Closed-form bounds for an octagonal prism in the Hubbard model

The 16 sites have one orbital each, and the 24 bonds are 1–2–…–8, 9–10–…–16, 1–8, 1–9, 2–10, 3–11, 4–12, 5–13, 6–14, 7–15, 8–16 and 9–16. The Hamiltonian is H = −t Σ hᵢⱼ + U Σ nᵢ↑nᵢ↓, where hᵢⱼ = Σσ (c†ᵢσ cⱼσ + h.c.) hops along a bond. Here t = 1 and U = 2, so energies are in units of t.

We bracket E₀, the lowest energy of this finite lattice model with 16 electrons, from the bond graph and its spectrum. Working figures are rounded, while bounds come from interval arithmetic.

Bounds are rounded outwards (lower ones down, upper ones up), and working figures to the nearest. Gaps and percentages come from the printed bounds.

The graph is bipartite, with the eight sites 1, 3, 5, 7, 10, 12, 14 and 16 on one sublattice and eight on the other, so by Lieb's theorem the ground state has spin 0. Its adjacency matrix A has no zero eigenvalues, and the eigenvalues are ±x, where y = x² solves y⁸ − 24y⁷ + 212y⁶ − 856y⁵ + 1630y⁴ − 1544y³ + 708y² − 136y + 9 = 0. So x = 3, 2.4142 (twice), 1 (three times) and 0.4142 (twice). Dropping the repulsion gives E₀ ≥ −2Σx ≥ −23.314.

At half filling the repulsion equals Σ(nᵢ − 1)². Give each site all of its repulsion and half of each hop. Its d neighbours act as one orbital with hopping √d/2, so that star's lowest energy is 0.5 − √(0.25 + d). With 16 of degree 3, E₀ ≥ −16×1.3028 = −20.8448.

Langer and Mattis's bound splits H − 8 by spin, into two copies of Tσ + 0.5Σsᵢ(nᵢσ − ½), where Tσ is one spin's hopping and sᵢ = 2nᵢ,−σ − 1 = ±1 is conserved. With s the diagonal matrix of those signs, each is at least −½tr√(A² + 0.25 − 0.5(As + sA)). Changing sign on one sublattice reverses only the last term, so by concavity it can be dropped:
E₀ ≥ 8 − tr√(A² + 0.25) ≈ 8 − 2(3.0414 + 2×2.4654 + 3×1.1180 + 2×0.6493) = −17.2496, and the certified bound is E₀ ≥ −17.250.

For upper bounds, let the two spins fill the negative levels of −A with opposite staggered potentials ±Δ. At Δ = 0.3, with ω = √(x² + Δ²), each eigenvalue ±x contributes −x²/ω to the hopping energy and Δ/ω to the total staggered moment.

x | eigenvalues | ω | x²/ω | Δ/ω
3.0000 | 2 | 3.0150 | 2.9851 | 0.0995
2.4142 | 4 | 2.4328 | 2.3957 | 0.1233
1.0000 | 6 | 1.0440 | 0.9579 | 0.2874
0.4142 | 4 | 0.5114 | 0.3355 | 0.5866

The hopping energy is −22.6424, and the moment per site is m = 0.29769. Each site's double occupancy is (1 − mᵢ²)/4, and uneven moments only lower the total, so this spin-density wave's repulsion is at most 8(1 − m²) ≈ 7.2910, and E₀ ≤ −15.351.

The free determinant Φ can also be mixed with Σ(nᵢ↑ − ½)(nᵢ↓ − ½)Φ. Φ's bond orders pᵢⱼ = (sign A)ᵢⱼ are 0.604 (1–2) and 0.250 (1–9) up to symmetry. Before rounding, they have Σp⁴ = 2.250 over all pairs and Σp³ = 3.643 over bonds. By Wick's theorem the new state has norm² v = (16 + 2×2.250)/16 = 1.281, and lies (23.314 + 2×3.643)/(4v) = 5.972 above Φ. This two-state mixture has about −15.314 + 2.986 − √(2.986² + 4v), and gives E₀ ≤ −16.075.

With the two-state mixture, −17.250 ≤ E₀ ≤ −16.075, a gap of 7.3% of that state's binding energy from separate sites. Redoing the closed-form constructions at other U, with Δ retuned (to 0, the free determinant, for U ≤ 1), gives:

U | E₀ ≥ | ≤ spin-density wave | ≤ two-state mixture | gap to the best of these
0.5 | −21.453 | −21.313 | −21.366 | 0.41%
1 | −19.850 | −19.313 | −19.521 | 1.7%
4 | −13.592 | −10.119 | −9.751 | 34%
8 | −9.338 | −5.709 | 2.137 | 64%
16 | −5.513 | −2.961 | 25.317 | 86%